A lower bound worked in full for thioketene (H₂CCS), (4e, 3o)

The model geometry is planar C2v, with these bond lengths in Å: C1–C2 1.31; C2–S 1.56; C1–H1, C1–H2 1.09. Angles: C1–C2–S 180°, H1–C1–C2 121°. H is the Coulomb Hamiltonian of 4 electrons in the 3 natural orbitals of a ¹A₁ CASSCF/def2-SVP solution, with 13 inner orbitals (9 a₁, 1 b₁, 3 b₂) kept full.

Orbitals (C2v labels; main atomic weights):
1 (b₁): π(C2–S); S 3p 86%, C2 2p 13%
2 (b₁): π(C1–C2); C1 2p 56%, C2 2p 39%
3 (b₁): π*(C1–C2, C2–S); C2 2p 47%, C1 2p 43%

With E_pq = Σ_σ a†_pσ a_qσ, and leaving out the constant energy of the nuclei and inner orbitals, H = Σ h_pq E_pq + ½ Σ (pq|rs)(E_pq E_rs − δ_qr E_ps). The integrals below, rounded to whole millihartrees (mEh), define this finite model, whose lower bounds say nothing about the continuum. Those not related to them by permutation symmetry are zero.
h₁₁ = −1358, h₂₂ = −1332, h₃₃ = −1059, h₁₂ = 109, h₁₃ = 66, h₂₃ = −89
(11|11) = 448, (22|22) = 450, (33|33) = 465, (11|22) = 252, (11|33) = 286, (22|33) = 444
(12|12) = 22, (13|13) = 40, (23|23) = 130
(11|12) = 17, (11|13) = 32, (11|23) = 76, (12|13) = 29, (12|22) = −40, (12|23) = −17, (12|33) = −40, (13|22) = −57, (13|23) = −11, (13|33) = −58, (22|23) = −30, (23|33) = −10

Enclose its lowest singlet energy E by a trial state and a certificate short enough to check.

Energy bounds are rounded outwards (lower ones down, upper ones up), and floors on eigenvalues are rounded down. Gaps come from the printed energies.

The determinant Φ with occupations |220⟩ has E₀ = 2h₁₁ + 2h₂₂ + (11|11) + (22|22) + 4(11|22) − 2(12|12) = −3518. These orthogonal functions have its spin:
E₃₂²Φ/2, with coupling to Φ (23|23) = 130, lies −2h₂₂ + 2h₃₃ − (22|22) + (33|33) − 4(11|22) + 4(11|33) + 2(12|12) − 2(13|13) = 661 above it
E₃₁²Φ/2, with coupling to Φ (13|13) = 40, lies −2h₁₁ + 2h₃₃ − (11|11) + (33|33) − 4(11|22) + 4(22|33) + 2(12|12) − 2(23|23) = 1167 above it
On Φ and these, H − E₀ has the lower triangle [0; 130, 661; 40, 22, 1167]. The coefficients 1, −0.19, −0.03 give E ≤ −3518 − 26.6368/1.037 ≤ −3543.68. Full CI, which is numerically exact, gives E ≤ −3543.689, so the correlation energy E₀ − E is 25.689 mEh.

On 4 electrons, H is a sum over pairs of K = (h + h′)/3 + v, where h and h′ act on the pair's two electrons and v is their repulsion. A singlet has on average 3 singlet and 3 triplet pairs. Each costs at least K's lowest eigenvalue for its spin (the D condition). The normalized pair 11 has 2×(−1358)/3 + 448 = −457.3, and 12 has (−1358 − 1332)/3 + 252 ± 22. Here are K's blocks, as rounded lower triangles, each with a floor on its eigenvalues that was proved by exact elimination.
Singlet 11, 12, 13, 22, 23, 33: [−457.3; 75.4, −622.7; 76.4, 75.3, −479.7; 22.0, −5.2, −24.0, −438.0; 41.0, −52.0, −14.7, −84.4, −223.0; 40.0, −15.6, −50.9, 130.0, −56.1, −241.0] ≥ −672.7
Triplet 12, 13, 23: [−666.7; 17.3, −559.7; 18.0, 7.3, −483.0] ≥ −671.0
So E ≥ −3×672.7 − 3×671.0 = −4031.1, a gap of 1897% of the correlation energy.

Holes give the Q condition. The full shell has the Fock elements F₁₁ = −1358 + 448 + 2×252 − 22 + 2×286 − 40 = 104, F₂₂ = −1332 + 450 + 2×252 − 22 + 2×444 − 130 = 358, F₃₃ = −1059 + 465 + 2×286 − 40 + 2×444 − 130 = 696, F₁₂ = 17, F₁₃ = −57 and F₂₃ = −6, and the energy tr(h + F) = −2591. Its 2 holes have −F for h and the same repulsion, and form one singlet pair.
Singlet 11, 12, 13, 22, 23, 33: [240.00; 0, −188.00; 125.87, 111.00, −474.00; 22.00, −80.61, −24.04, −266.00; 41.01, −17.00, −68.00, −33.94, −480.00; 40.00, −15.56, −1.41, 130.00, −5.66, −927.00] ≥ −952.69
So E ≥ −2591 − 952.69 = −3543.69, which is exact but for rounding, since any state of one pair is allowed.